Cutting a 15-site piece of the square lattice into fragments: lower bounds in the extended Hubbard model

The sites, with one orbital each, lie on a square grid:

 1   2
 3   4   5   6   7
     8   9  10  11
    12  13
    14  15

The 20 nearest-neighbour bonds are 1–2, 3–4–5–6–7, 8–9–10–11, 12–13, 14–15, 1–3, 2–4, 4–8, 5–9, 6–10, 7–11, 8–12, 9–13, 12–14 and 13–15. The Hamiltonian is H = −t Σ hᵢⱼ + U Σ nᵢ↑nᵢ↓ + V Σ (nᵢ − 1)(nⱼ − 1), where hᵢⱼ = Σσ (c†ᵢσ cⱼσ + h.c.) hops along a bond. Here t = 1, U = 3 and V = 0.5 on the bonds, so energies are in units of t.

We bound E₀, the lowest energy of this finite lattice model with 14 electrons, using interacting pieces of at most six sites.

Bounds are rounded outwards (lower ones down, upper ones up). Gaps and percentages come from the printed numbers.

From above, the best determinant found, which breaks spin symmetry with |n↑ − n↓| up to 0.67, gives −11.983 and a matrix-product state of bond dimension 200 gives E₀ ≤ −13.024, with a hopping energy of −17.7. For a lower bound, put xᵢ = nᵢ − 1 and qᵢ = xᵢ²/2. Since Σxᵢ = −1, the on-site terms equal 3Σqᵢ − 1.5, and any multiple μ(Σxᵢ + 1) can be subtracted. If H is cut into pieces, E₀ is at least the sum of their lowest eigenvalues, each taken over all electron numbers N and spins S (Anderson's bound).

Start with the bonds. Each term is shared equally among those of the 20 pieces that contain it. Here μ = −2.4, which leaves a constant of 0.9. Like pieces share a row.

piece | how many | N, S | energy ≥
−h₁₂ + 1.5(q₁ + q₂) + 1.2(x₁ + x₂) + 0.5x₁x₂ | 4 | 2, 0 | −1.562
−h₂₄ + 1.5q₂ + 0.75q₄ + 1.2x₂ + 0.6x₄ + 0.5x₂x₄ | 2 | 2, 0 | −1.777
−h₄₅ + 0.75q₄ + q₅ + 0.6x₄ + 0.8x₅ + 0.5x₄x₅ | 6 | 2, 0 | −1.830
−h₅₆ + q₅ + q₆ + 0.8(x₅ + x₆) + 0.5x₅x₆ | 4 | 2, 0 | −1.766
−h₆₇ + q₆ + 1.5q₇ + 0.8x₆ + 1.2x₇ + 0.5x₆x₇ | 4 | 2, 0 | −1.687

So E₀ ≥ 0.9 − 4×1.562 − 2×1.777 − 6×1.830 − 4×1.766 − 4×1.687 = −33.694. The pieces' ground states disagree: ⟨q₂⟩ is 0.189 in {1, 2} but 0.228 in {2, 4} (the symmetry-averaged trial state has 0.113). Moving a little of a term to the piece where it contributes the higher energy raises the sum.

The next table tunes the shares, then adds a free-electron piece that spans the whole graph (its minimum is −Σ|one-electron levels|), and then lets overlapping pieces trade terms Sᵢ·Sⱼ, xᵢxⱼ and longer hops that cancel in the sum. Each entry has its own tuned μ.

pieces | how many | sites in each | equal | tuned | free piece | trades | gap/hopping energy | seconds
bonds | 20 | 2 | −33.52 | −33.24 | −18.49 | −18.49 | 31% | 0.9
stars (a site and its neighbours) | 15 | 3–5 | −19.61 | −17.71 | −16.57 | −16.32 | 19% | 3.5
connected triples | 37 | 3 | −23.45 | −22.23 | −17.41 | −17.21 | 24% | 4.2
squares | 6 | 4 | −17.93 | −17.46 | −15.98 | −15.96 | 17% | 1.1
connected sets of four | 66 | 4 | −23.06 | −16.03 | −15.63 | −15.37 | 13% | 26
fused squares (joined in pairs where they share a bond) | 5 | 4–6 | −16.00 | −15.09 | −14.78 | −14.58 | 8.8% | 7.7

For the fused squares, the three steps remove 31%, 10% and 7% of the equal shares' gap.

Here is a whole certificate on the fused squares, with the shares from the column “free piece” rounded. Here μ = −0.95, which leaves a constant of −0.55. Copies are images under the symmetries of H. A piece's slack is its mean in the symmetry-averaged trial state less its bound.

piece | copies | N, S | energy ≥ | slack
−0.95(h₁₂ + h₁₃) − 0.65(h₂₄ + h₃₄) + 3(q₁ + q₂ + q₃) + q₄ + 0.95(x₁ + x₂ + x₃) + 0.45x₄ + 0.5(x₁x₂ + x₁x₃ + x₂x₄ + x₃x₄) | 1 | 3, 1/2 | −2.137 | 0.198
−0.3h₄₅ − 0.15h₄₈ − 0.25(h₅₆ + h₅₉) − 0.05h₆,₁₀ − 0.1(h₈₉ + h₉,₁₀) + q₄ + 1.55q₅ + 0.25(q₆ + q₈) + 0.4q₉ + 0.1q₁₀ + 0.2x₄ + 0.25x₅ + 0.1(x₆ + x₈) + 0.05(x₉ + x₁₀) + 0.35x₄x₅ + 0.15x₄x₈ + 0.1(x₅x₆ + x₈x₉) + 0.2x₅x₉ + 0.05x₉x₁₀ | 2 | 6, 0 | −0.772 | 0.251
−0.5h₅₆ − 0.2h₅₉ − 0.95(h₆₇ + h₇,₁₁ + h₁₀,₁₁) − 0.8h₆,₁₀ − 0.45h₉,₁₀ + 1.2q₅ + 2.75q₆ + 3(q₇ + q₁₁) + 1.1q₉ + 2.9q₁₀ + 0.55x₅ + 0.85x₆ + 0.95(x₇ + x₁₁) + 0.45x₉ + 0.9x₁₀ + 0.4x₅x₆ + 0.2x₅x₉ + 0.5(x₆x₇ + x₆x₁₀ + x₇x₁₁ + x₁₀x₁₁) + 0.45x₉x₁₀ | 2 | 5, 1/2 | −3.058 | 0.333
−0.05(h₁₂ + h₁₃ + h₆₇ + h₇,₁₁ + h₁₀,₁₁ + h₁₂,₁₄ + h₁₃,₁₅ + h₁₄,₁₅) − 0.35(h₂₄ + h₃₄) − 0.55(h₄₅ + h₄₈) − 0.25(h₅₆ + h₈,₁₂) − 0.45(h₅₉ + h₈₉ + h₉,₁₀ + h₉,₁₃) − 0.15(h₆,₁₀ + h₁₂,₁₃) + 0.1x₄ + 0.05(x₅ + x₈) − 0.05x₉ | 1 | free | −4.558 | 0.514

So E₀ ≥ −0.55 − 2.137 − 2×0.772 − 2×3.058 − 4.558 = −14.905. The slacks of all copies add up to 1.880, which is this certificate's gap up to rounding, and 35% of that lies in the piece on {5, 6, 7, 9, 10, 11} and its image. The best entry in the table of all the cuts gives −14.58 ≤ E₀ ≤ −13.024.